12 repelling beads joined by 13 springs

Classical beads a to l move in three dimensions. Each of the springs ab, al, bc, cd, ce, ci, ef, fg, gh, hi, ij, ik, kl has the energy r²/2, and each of the 66 pairs of beads adds 1/r, r being their distance. Springs can cross. Enclose the lowest energy E₀.

Bounds are rounded outwards (lower ones down, upper ones up), the best c down, and energies in other dimensions up. Gaps come from the printed bounds.

For any w > 0, 1/r ≥ m(w) − wr²/2 with m = (3/2)w^(1/3), and equality at w = 1/r³. Giving each pair a weight w leaves Σ m(w) plus a quadratic form in the positions, with the matrix Ω = L − L(w), where L is the springs' graph Laplacian and L(w) that of the weights. So Ω ⪰ 0 proves E₀ ≥ Σ m(w).

Equal weights. The degrees are 2, 2, 4, 1, 2, 2, 2, 2, 4, 1, 2, 2, and det(λ − L) = λ(λ − 2)(λ² − 3λ + 1)(λ² − 4λ + 2)(λ² − 5λ + 3)(λ² − 5λ + 5)(λ² − 7λ + 7). Its lowest nonzero root, 0.382, must cover the eigenvalue 12w of L(w), so w = 0.03183 (rounded down) and E₀ ≥ 31.37.

Paths. There are 13, 20, 21, 10, 2 pairs at graph distances D = 1, 2, 3, 4, 5. Try w = c/D³. By Cauchy–Schwarz a pair's r² is at most D times the sum of r² along a shortest path, so it loads each spring there by c/D², shared equally among such paths. The loads, divided by c, are
ci: 1 + 6/4 + 10/9 + 4/16 + (2/3)/25 = 3.8878
bc ce hi ik: 1 + 4/4 + (13/2)/9 + 4/16 + 1/25 = 3.0122
cd ij: 1 + 3/4 + 5/9 + 2/16 = 2.4306
ab ef gh kl: 1 + 2/4 + (7/2)/9 + 3/16 + 1/25 = 2.1164
al fg: 1 + 2/4 + (3/2)/9 + 2/16 + (2/3)/25 = 1.8183
Loads up to 1 keep Ω ⪰ 0, so c ≈ 0.2572. The unrounded c gives m ≈ 0.9539, 0.4770, 0.3180, 0.2385, 0.1908 and E₀ ≥ 31.38. Testing Ω directly allows c = 0.4444, for 37.65.

Free weights. E is convex in the Gram matrix of the beads, so its minimum in 11 dimensions is easy to find, and its unrounded distances give the best w, here rounded down.
pairs | D | r | w | m
ab ef gh kl | 1 | 1.306 | 0.448 | 1.1478
al fg | 1 | 1.228 | 0.54 | 1.2215
bc ce hi ik | 1 | 1.545 | 0.271 | 0.9707
cd ij | 1 | 1.349 | 0.407 | 1.1116
ci | 1 | 1.818 | 0.166 | 0.8244
ac cf gi il | 2 | 2.702 | 0.0506 | 0.5548
ak bl eg fh | 2 | 2.155 | 0.0999 | 0.6960
bd de hj jk | 2 | 2.096 | 0.108 | 0.7143
be hk | 2 | 2.896 | 0.0411 | 0.5177
bi ch ck ei | 2 | 2.596 | 0.0571 | 0.5776
cj di | 2 | 2.981 | 0.0377 | 0.5030
ad df gj jl | 3 | 3.327 | 0.0271 | 0.4506
ae bf gk hl | 3 | 4.074 | 0.0147 | 0.3674
ai cg cl fi | 3 | 3.088 | 0.0339 | 0.4855
bh ek | 3 | 3.757 | 0.0188 | 0.3989
bj dh dk ej | 3 | 3.702 | 0.0197 | 0.4051
bk eh | 3 | 2.394 | 0.0728 | 0.6263
dj | 3 | 3.888 | 0.017 | 0.3857
af gl | 4 | 5.143 | 0.00734 | 0.2915
ah bg el fk | 4 | 4.420 | 0.0115 | 0.3386
aj dg dl fj | 4 | 3.980 | 0.0158 | 0.3764
ag fl | 5 | 5.288 | 0.00676 | 0.2836
Ω has the diagonal 0.744, 0.837, 2.564, 0.197, 0.837, 0.744, 0.744, 0.837, 2.564, 0.197, 0.837, 0.744, and exact elimination finds only the positive pivots 0.744, 0.428, 1.44, 0.05, 0.417, 0.214, 0.224, 0.07, 0.02, 0.009, 0.01. So E₀ ≥ 39.457. Weights of 14 digits (0.02 s) give 39.485037, and with the best of 150 descents in 3D,
39.485037 ≤ E₀ ≤ 39.485038.

Relative to the upper bound, the gap is 21% with equal weights, 21% with paths, 4.6% with the best c and under 0.0001% with free weights. The relaxed optimum spans 3 dimensions (numerically), with Σx² = 34.8, 16.5, 3.88 along its principal axes. The best energies found in 1D (53.6515) and in 2D (39.5598) obey the same bound.